Two electrons on a 4-sphere, between two solvable couplings

Two electrons on the surface of a 4-sphere in ℝ⁵ have H = −½(∇₁² + ∇₂²) + V, with V = 28/r along the chord r, for unit radius. For a radius of 28 bohr the energy is E/784 hartree. E is the lowest level of symmetry ³P°, whose states are functions of r times z₁ − z₂.

Bounds are rounded outwards (lower ones down, upper ones up), and λ's fraction of the way between the solvable couplings is rounded down. Relative errors come from the printed numbers.

Write the state as f(r) times the free state with orbital momenta 0 and 1. On f, H = 2 + K + V, and means ⟨…⟩ have the weight r⁵(4 − r²) on [0, 2]. Here Krᵏ = ¼k(k + 8) rᵏ − k(k + 4) rᵏ⁻². With V = λ/r and ε = E − 2, f = Σcₖrᵏ needs k(k + 4)cₖ = λcₖ₋₁ + [¼(k − 2)(k + 6) − ε]cₖ₋₂, with c₀ = 1.

To end at degree 5 the series needs ε = 65/4, and then c₁ = (1/5)λ, c₂ = −65/48 + (1/60)λ², c₃ = −(997/5040)λ + (1/1260)λ³, c₄ = 975/2048 − (971/80640)λ² + (1/40320)λ⁴, c₅ = (1328053/29030400)λ − (1483/3628800)λ³ + (1/1814400)λ⁵ and c₆ = −1105/32768 + (2813683/1741824000)λ² − (533/62208000)λ⁴ + (1/108864000)λ⁶. The largest zero of c₆, λ ≈ 26.1386, gives the nodeless ground state f ≈ 1 + 5.228r + 10.03r² + 9.003r³ + 3.827r⁴ + 0.6222r⁵.

To end at degree 6 the series needs ε = 21, and then c₁ = (1/5)λ, c₂ = −7/4 + (1/60)λ², c₃ = −(11/42)λ + (1/1260)λ³, c₄ = 7/8 − (37/2240)λ² + (1/40320)λ⁴, c₅ = (59/630)λ − (179/302400)λ³ + (1/1814400)λ⁵, c₆ = −21/160 + (977/241920)λ² − (493/36288000)λ⁴ + (1/108864000)λ⁶ and c₇ = −(5807/776160)λ + (1381/15523200)λ³ − (1/4752000)λ⁵ + (1/8382528000)λ⁷. The largest zero of c₇, λ ≈ 34.2716, gives likewise f ≈ 1 + 6.854r + 17.83r² + 22.97r³ + 15.69r⁴ + 5.440r⁵ + 0.7540r⁶.

ε(λ) is concave, being a minimum of linear functions, and λ = 28 lies at least 0.22887 of the way from 26.1386 to 34.2716, so ε ≥ 65/4 + 0.22887 × 19/4 ≥ 17.3371. The two exact states, used as trial states, give the tangents 65/4 + 1.8614 × 0.58905 ≤ 17.3465 and 21 − 6.2716 × 0.57955 ≤ 17.3653, whose slopes are their means of 1/r.

At λ = 28 itself, take ε = 17.31, the best from a scan, and stop at degree 6, working with exact coefficients and rounding only for display:
f ≈ 1 + 5.6r + 11.624r² + 11.483r³ + 5.5759r⁴ + 1.1575r⁵ + 0.046719r⁶
(K + V − 17.31)f ≈ 0.08115r⁵ + 0.1724r⁶.
Both are positive, so Barta gives ε ≥ 17.31.
With 17.47 and degree 5:
f ≈ 1 + 5.6r + 11.611r² + 11.422r³ + 5.4700r⁴ + 1.0632r⁵
(K + V − 17.47)f ≈ −0.1501r⁴ − 1.297r⁵.
Their signs differ everywhere, so the mean energy is lower and ε ≤ 17.47.

⟨Krᵏ⟩ = 0 and ⟨r⟩ = 32/21 give ⟨r²⟩ = 12/5, ⟨r³⟩ = 128/33, ⟨r⁴⟩ = 32/5, ⟨r⁵⟩ = 1536/143, ⟨r⁶⟩ = 128/7, ⟨r⁷⟩ = 2048/65 and ⟨r⁸⟩ = 384/7, and so on. So Barta's unrounded f has ⟨f²⟩ ≈ 20907, mean 17.31 + 0.0341635001 and variance 7.01853×10⁻⁵. The series ends at degree 6 with one change of sign at λ ≈ 21.86, where the second level is therefore at least 21, and it rises with λ, so Temple subtracts 7.01853×10⁻⁵/(21 − 17.3441635001).

Against the estimate ε ≈ 17.34415453 from 14 powers:
method | ε | relative error
chord | ≥ 17.3371 | 0.041%
series of degree 6 | ≥ 17.31 | 0.20%
Temple | ≥ 17.344144 | 6.1×10⁻⁵%
better tangent | ≤ 17.3465 | 0.014%
series of degree 5 | ≤ 17.47 | 0.73%
mean of Barta's f | ≤ 17.3441636 | 5.2×10⁻⁵%
Hence 19.344144 ≤ E ≤ 19.3441636.